Lowest level of a quantum-well structure with 500 meV barriers

In this cross-section the outer rectangles reach to infinity. The inner columns are 3, 6 and 5 nm wide, and the inner rows, from the top, 5, 4 and 6 nm high.

  1    2    3    4    5
  6   [7]   8   [9]  10
 11  [12] [13] [14]  15
 16  [17] [18] [19] [20]
 21  [22]  23   24   25

Brackets mark the well material, with V = 0 and effective mass m = 0.04. Elsewhere V = 500 meV and m = 0.08. Bound the lowest level E of −∇·c∇ + V in the plane, where c = (38.1/m) meV·nm², and its binding energy below the continuum of the quantum wells. Where is the coarse lower bound's slack?

Bounds, including those on the binding energy, are rounded outwards (lower ones down, upper ones up). Gaps and binding energies come from the printed bounds.

In meV and nm, c = 952.5 in the well and 476.3 outside. Motion along any one column or row costs at least that line's one-dimensional lowest level ε.

line | well widths | ε ≥
column 1, 6, 11, 16, 21 | no well | 500
column 2, 7, 12, 17, 22 | unbounded | 0
column 3, 8, 13, 18, 23 | 10 nm | 49
column 4, 9, 14, 19, 24 | 15 nm | 26.3
column 5, 10, 15, 20, 25 | 6 nm | 97.8
row 1, 2, 3, 4, 5 | no well | 500
row 6, 7, 8, 9, 10 | 3 nm and 5 nm | 121.8
row 11, 12, 13, 14, 15 | 14 nm | 29.4
row 16, 17, 18, 19, 20 | unbounded | 0
row 21, 22, 23, 24, 25 | 3 nm | 207

The outermost lines put the continuum's edge between 97.868 and 97.869. With ε as the potential along the other axis, and the smaller c throughout, the adiabatic bound is E ≥ 50.7 by columns and 34.5 by rows. Hard walls around a 14×10 nm rectangle give E ≤ 952.5×37π²/2450 ≤ 142.0, too high to show binding.

Hersch's method gives each shared border its own number p, and adds p∫ψ² over that border to the energy on one side and −p∫ψ² on the other, which changes nothing in total. Each rectangle then separates into intervals with these Robin coefficients at their ends (c∂ψ/∂n + pψ = 0), and E is at least the lowest rectangle's level. The table gives each interval's two coefficients and its ground state, with rounded constants and coordinates measured within the rectangle, and adds up the exact levels, each rounded down.

rectangle | x ends: ground state | y ends: ground state | level ≥
1 | (open, −296): exp(0.622x) | (−344, open): exp(−0.722y) | 500 − 184.0 − 248.5 = 67.5
2 | (296, 426): sin(0.596(3−x) + 0.59) | (−536, open): exp(−1.13y) | 500 + 169.3 − 603.3 = 66.0
3 | (−426, −434): cosh(0.914x − 2.3) | (−130, open): exp(−0.273y) | 500 − 398.1 − 35.5 = 66.4
4 | (434, 284): sin(0.419x + 0.43) | (−496, open): exp(−1.04y) | 500 + 83.7 − 516.6 = 67.1
5 | (−284, open): exp(−0.596x) | (−354, open): exp(−0.743y) | 500 − 169.4 − 263.2 = 67.4
6 | (open, −446): exp(0.936x) | (−106, 344): sinh(0.184(5−y) + 0.26) | 500 − 417.7 − 16.2 = 66.1
7 | (446, 162): cos(0.413x − 0.85) | (−310, 536): sinh(0.318(5−y) + 0.64) | 162.4 − 96.4 = 66.0
8 | (−162, −208): cosh(0.461x − 0.95) | (−398, 130): cosh(0.836(5−y) + 0.34) | 500 − 101.0 − 332.8 = 66.2
9 | (208, 478): sin(0.320(5−x) + 0.57) | (−202, 496): sinh(0.181(5−y) + 0.36) | 97.6 − 31.2 = 66.4
10 | (−478, open): exp(−1.00x) | (64, 354): sin(0.315(5−y) + 0.40) | 500 − 479.8 + 47.1 = 67.3
11 | (open, −460): exp(0.966x) | (−22, 106): cos(0.165y + 0.27) | 500 − 444.4 + 12.9 = 68.5
12 | (460, −144): sin(0.168x + 0.33) | (−38, 310): sin(0.204(4−y) + 0.56) | 26.7 + 39.7 = 66.4
13 | (144, −6): cos(0.133x − 0.85) | (−36, 398): sin(0.227(4−y) + 0.50) | 16.9 + 49.0 = 65.9
14 | (6, 330): sin(0.211(5−x) + 0.55) | (−46, 202): cos(0.158y + 0.30) | 42.3 + 23.8 = 66.1
15 | (−330, open): exp(−0.693x) | (−306, −64): cosh(0.653(4−y) − 0.21) | 500 − 228.7 − 203.2 = 68.1
16 | (open, −462): exp(0.970x) | (106, 22): cos(0.186y − 0.87) | 500 − 448.2 + 16.5 = 68.3
17 | (462, −138): sin(0.179x + 0.35) | (264, 38): cos(0.194y − 0.96) | 30.4 + 35.8 = 66.2
18 | (138, 18): cos(0.149x − 0.77) | (438, 36): sin(0.217y + 0.44) | 21.2 + 44.8 = 66.0
19 | (−18, 142): cos(0.138x + 0.14) | (462, 46): sin(0.225y + 0.43) | 18.0 + 48.1 = 66.1
20 | (−142, open): exp(−0.149x) | (450, 306): sin(0.303y + 0.57) | −21.2 + 87.2 = 66.0
21 | (open, −442): exp(0.928x) | (open, −106): exp(0.223y) | 500 − 410.3 − 23.6 = 66.1
22 | (442, 100): cos(0.383x − 0.88) | (open, −264): exp(0.277y) | 139.6 − 73.2 = 66.4
23 | (−100, −40): cosh(0.254(6−x) − 0.34) | (open, −438): exp(0.920y) | 500 − 30.7 − 402.9 = 66.4
24 | (40, 58): cos(0.194x − 0.41) | (open, −462): exp(0.970y) | 500 + 17.9 − 448.2 = 69.7
25 | (−58, open): exp(−0.122x) | (open, −450): exp(0.945y) | 500 − 7.1 − 425.2 = 67.7

Hence E ≥ 65.9, set by rectangle 13. Subdividing tightens this. Each row below uses the optimal p on its grid for the lower bound, and Rayleigh–Ritz with piecewise biquadratic functions for the upper one. Those end in exponential tails.

parts per inner side | per open side | numbers p | lower | upper | gap/binding | time
1 | 1 | 40 | 66.21 | 75.48 | 31% | 9 ms
2 | 2 | 180 | 67.37 | 68.51 | 3.8% | 30 ms
4 | 4 | 760 | 67.84 | 68.10 | 0.87% | 90 ms
8 | 8 | 3120 | 67.992 | 68.057 | 0.22% | 0.6 s
16 | 17 | 13284 | 68.035 | 68.052 | 0.057% | 3.0 s

It binds by 29.816 to 29.834 meV (the table divides by the first), where the adiabatic bound allows 47.2 and the certificate 32.0.

With undivided rectangles, the best p makes all 25 levels equal, and their Lagrange multipliers act as probabilities. On the best trial state the 25 inequalities have a total slack of 68.052 − 66.21 ≈ 1.8. The shares, uncertified, are:

rectangle | multiplier | trial probability | slack
18 | 27.2% | 28.6% | 0.9%
19 | 20.2% | 20.8% | 6.5%
13 | 16.4% | 16.7% | 2.8%
14 | 12.8% | 12.2% | 6.1%
20 | 8.2% | 6.6% | 11.2%
17 | 4.7% | 5.0% | 1.7%
12 | 2.6% | 2.8% | 0.6%
9 | 3.3% | 2.7% | 6.1%
8 | 0.9% | 1.0% | 20.5%
15 | 0.7% | 0.7% | 28.9%
23 | 0.6% | 0.7% | 6.4%
22 | 0.6% | 0.4% | 3.4%
7 | 0.4% | 0.4% | 2.2%
10 | 0.1% | 0.1% | 1.6%
the other eleven together | 1.3% | 1.3% | 1.1%